Gap at charge neutrality of a Dirac cone in a rectangular superlattice with plane group p2mm

In the infinite plane, H = σ·p + U + mσz with p = −i∇ and

U = −0.2 C₁
m = 0.3 + 0.2 C₂
C₁ = cos y
C₂ = cos x cos y

The coordinates are the phases of the reciprocal basis vectors b₁ and b₂, the second anticlockwise of the first, and energies are in units of ħ|b₁| times the cone's velocity. Reciprocal vectors G = (h, j) have integer entries, and |G|² = h² + 0.75j². Number the bands in order as …, −1, 1, …, continuing from the bare cones. Bound Δ = min E₁(k) − max E₋₁(k).

Bounds, including those on ‖W‖ and |k| below, are rounded outwards (lower ones down, upper ones up). Percentages and bounds on Δ come from the printed numbers.

Term-by-term estimates bound the two entries of W = U + mσz: −0.1 ≤ 0.3 − 0.2 C₁ + 0.2 C₂ ≤ 0.7 and −0.7 ≤ −0.3 − 0.2 C₁ − 0.2 C₂ ≤ 0.1. So ‖W‖ ≤ 0.7.

H has no lowest level, so a truncated matrix A gives no bound by itself. In the window |E| < 0.67, and for |k| ≤ 0.662, an omitted wave keeps a margin d = |G| − 0.662 − 0.7 − 0.67. If every d is positive, the omitted block of H − E has an inverse between ±1/d, even while W is being switched on. So by the Schur complement, with N states kept, bands −1 and 1 lie between levels N/2 and N/2 + 1 of A − R and the same levels of A + R, where R = Σ W|p⟩⟨p|W/d over the omitted states. A bound counts only if it falls inside the window. Where a coarse search puts the edges:

states | least d | E₋₁ at Γ, in A | certified | E₁ at Γ, in A | certified
18 | (√3 − 0.662) − 1.37 ≈ −0.30 | −0.2810 | no bound | 0.2810 | no bound
42 | (√6.75 − 0.662) − 1.37 ≈ 0.57 | −0.28084 | [−0.28087, −0.28080] | 0.28084 | [0.28080, 0.28087]

In A, E₋₁ is too low with 18 states, and E₁ is too high with 18 states. The lattice's symmetries, with the spin turned to match and time reversed for each reflection, leave 1/4 of the zone, a quadrilateral with corners Γ = (0, 0), Y = (0, 1/2), X = (1/2, 0) and S = (1/2, 1/2).

k | bare cones | E₋₁ | E₁
Γ | 0, 0 | [−0.281, −0.280] | [0.280, 0.281]
Y | −0.43, 0.43 | [−0.461, −0.460] | [0.460, 0.461]
X | −0.50, 0.50 | [−0.523, −0.522] | [0.522, 0.523]
S | −0.66, 0.66 | [−0.584, −0.580] | [0.580, 0.584]

A is affine in k. On a triangle, the top Ritz value of A + R in the centre's states up to band −1 is convex, and so greatest at a corner. Six triangles give E₋₁ ≤ −0.238:

corners | top Ritz value there
Γ, (0, 1/4), (1/4, 1/4) | −0.243, −0.333, −0.386
Γ, (1/4, 0), (1/4, 1/4) | −0.238, −0.350, −0.392
(0, 1/4), Y, (1/4, 1/4) | −0.339, −0.446, −0.380
(1/4, 0), X, (1/4, 1/4) | −0.356, −0.508, −0.388
(1/4, 1/4), Y, S | −0.405, −0.407, −0.546
(1/4, 1/4), X, S | −0.403, −0.483, −0.555

For E₁, add to A − R a large multiple of the projector on the centre's states up to band −1. By its rank, the least eigenvalue is still at most the level that bounds E₁. That is concave, and so least at a corner. Six triangles give E₁ ≥ 0.238:

corners | least eigenvalue there
Γ, (0, 1/4), (1/4, 1/4) | 0.242, 0.333, 0.386
Γ, (1/4, 0), (1/4, 1/4) | 0.238, 0.350, 0.391
(0, 1/4), Y, (1/4, 1/4) | 0.339, 0.445, 0.380
(1/4, 0), X, (1/4, 1/4) | 0.356, 0.507, 0.387
(1/4, 1/4), Y, S | 0.405, 0.406, 0.545
(1/4, 1/4), X, S | 0.403, 0.482, 0.554

Conversely, E₋₁ ≥ −0.28087 at Γ and E₁ ≤ 0.28087 there too, so Δ ≤ 0.56174. The slack is the distance to that, as a share of its size. Now bisect the worst cell repeatedly, each half keeping its parent's bound if that is better.

triangles | max E₋₁ ≤ | min E₁ ≥ | Δ ≥ | slack | time
6 + 6 | −0.238 | 0.238 | 0.476 | 15% | 45 ms
24 + 24 | −0.28070 | 0.28069 | 0.56139 | 0.062% | 0.2 s

So 0.56139 ≤ Δ ≤ 0.56174. Discarding the cells whose bounds rule them out puts the maximum within 0.016 of Γ and the minimum within 0.016 of Γ, up to symmetry.